Bottom of the lowest band, from local energies, in a base-centred orthorhombic lattice with space group Cmme

A particle in the infinite continuum has H = −∇² + V, where

V = C₁ + 2 C₂
C₁ = cos z
C₂ = cos x sin y sin z

The coordinates are the phases bᵢ·r of the conventional cell's reciprocal basis, so ∇² = ∂x² + 1.5∂y² + 2∂z², with energies in units of ħ²b₁²/2m. Reciprocal vectors G = (h, j, l) have integer entries with h + j even, and |G|² = h² + 1.5j² + 2l². Bound the least energy E₀, which is measured from V's mean.

Bounds are rounded outwards (lower ones down, upper ones up). Percentages come from the printed numbers.

Term by term V ≥ −(1×1 + 2×1) = −3, and subdividing the cell proves V ≥ v = −2.24. To improve on E₀ ≥ −2.24, write H = (∇ + ∇S)†·(∇ + ∇S) + ε, with S real and periodic. Here ε = V + ∇²S − |∇S|² is the local energy of exp(−S). The first term is nonnegative and annihilates exp(−S), so min ε ≤ E₀ ≤ max ε (Barta).

Build S from C₁ and C₂. Each symmetrized wave C below has −∇²C = tC, so its coefficient in ∇Cᵢ·∇Cⱼ is that in CᵢCⱼ times (tᵢ + tⱼ − t)/2.

wave | t | size at most
C₁ | 2 | 1
C₂ | 4.5 | 1
C₃ = cos 2x | 4 | 1
C₄ = cos 2y | 6 | 1
C₅ = cos 2z | 8 | 1
C₆ = cos 2x cos 2y | 10 | 1
C₇ = cos x sin y sin 2z | 10.5 | 1
C₈ = cos 2x cos 2z | 12 | 1
C₉ = cos 2y cos 2z | 14 | 1
C₁₀ = cos 2x cos 2y cos 2z | 18 | 1

C₁² = 1/2 + (1/2) C₅, so |∇C₁|² = 1 − C₅
C₁C₂ = (1/2) C₇, so ∇C₁·∇C₂ = −C₇
C₂² = 1/8 + (1/8) C₃ − (1/8) C₄ − (1/8) C₅ − (1/8) C₆ − (1/8) C₈ + (1/8) C₉ + (1/8) C₁₀, so |∇C₂|² = 9/16 + (5/16) C₃ − (3/16) C₄ − (1/16) C₅ + (1/16) C₆ + (3/16) C₈ − (5/16) C₉ − (9/16) C₁₀

For S = s₁C₁ + s₂C₂, ε has mean −s₁² − 0.5625 s₂², and its terms include C₁ times 1 − 2 s₁ and C₂ times 2 − 4.5 s₂.

The coefficients 0.5 and 4/9 would make ∇²S cancel V. Tuned for a term-by-term estimate, S = 0.28 C₁ + 0.44 C₂ gives
ε = −0.1873 + 0.44 C₁ + 0.02 C₂ − 0.0605 C₃ + 0.0363 C₄ + 0.0905 C₅ − 0.0121 C₆ + 0.2464 C₇ − 0.0363 C₈ + 0.0605 C₉ + 0.1089 C₁₀.
The waves add up to at most 1.1115 in size, so E₀ ≥ −1.299.

Tuned for the true minimum, S = 0.33 C₁ + 0.36 C₂ gives
ε = −0.1818 + 0.34 C₁ + 0.38 C₂ − 0.0405 C₃ + 0.0243 C₄ + 0.117 C₅ − 0.0081 C₆ + 0.2376 C₇ − 0.0243 C₈ + 0.0405 C₉ + 0.0729 C₁₀.
At (0, π/2, π), ε ≈ −0.599, and subdivision proves −0.619 ≤ ε ≤ 0.51 everywhere.

Since min ε is concave in S, it can be maximized numerically, and then proved by subdivision. The listed waves join S in order of their terms' sizes in the last ε above. The shortfall is measured from the upper end of −0.32706 ≤ E₀ ≤ −0.32705, which Ritz's method and a Schur complement give in 696 fully symmetric functions (the ground state is positive, so it has that symmetry).

waves in S | rounded coefficients of C₁, C₂ | E₀ ≥ | relative shortfall | time
C₁ and C₂ | 0.33, 0.36 | −0.613 | 87% | 70 ms
+ C₅, C₇ | 0.41, 0.40 | −0.523 | 60% | 87 ms
+ C₃, C₉, C₁₀ | 0.42, 0.42 | −0.409 | 25% | 0.8 s
+ C₄, C₆, C₈ | 0.42, 0.43 | −0.375 | 15% | 4.2 s
+ 10 more from the previous row's ε | 0.45, 0.44 | −0.341 | 4.3% | 0.6 s
+ 20 more from the previous row's ε | 0.46, 0.44 | −0.3293 | 0.69% | 1.4 s

Add one wave to C₁ and C₂ and optimize again, for six of the eight others. C₃ with a rounded coefficient of −0.018 gives E₀ ≥ −0.557 (removing 20% of the shortfall), C₄ with 0.0070 gives −0.584 (10%) and C₇ with 0.016 gives −0.546 (23%). C₅, C₉ and C₁₀ each remove little or nothing.

Second-order perturbation theory gives −1²×(1/2)/2 − 2²×(1/8)/4.5 ≈ −0.3611, which is provably too low, by about 10% of |E₀|.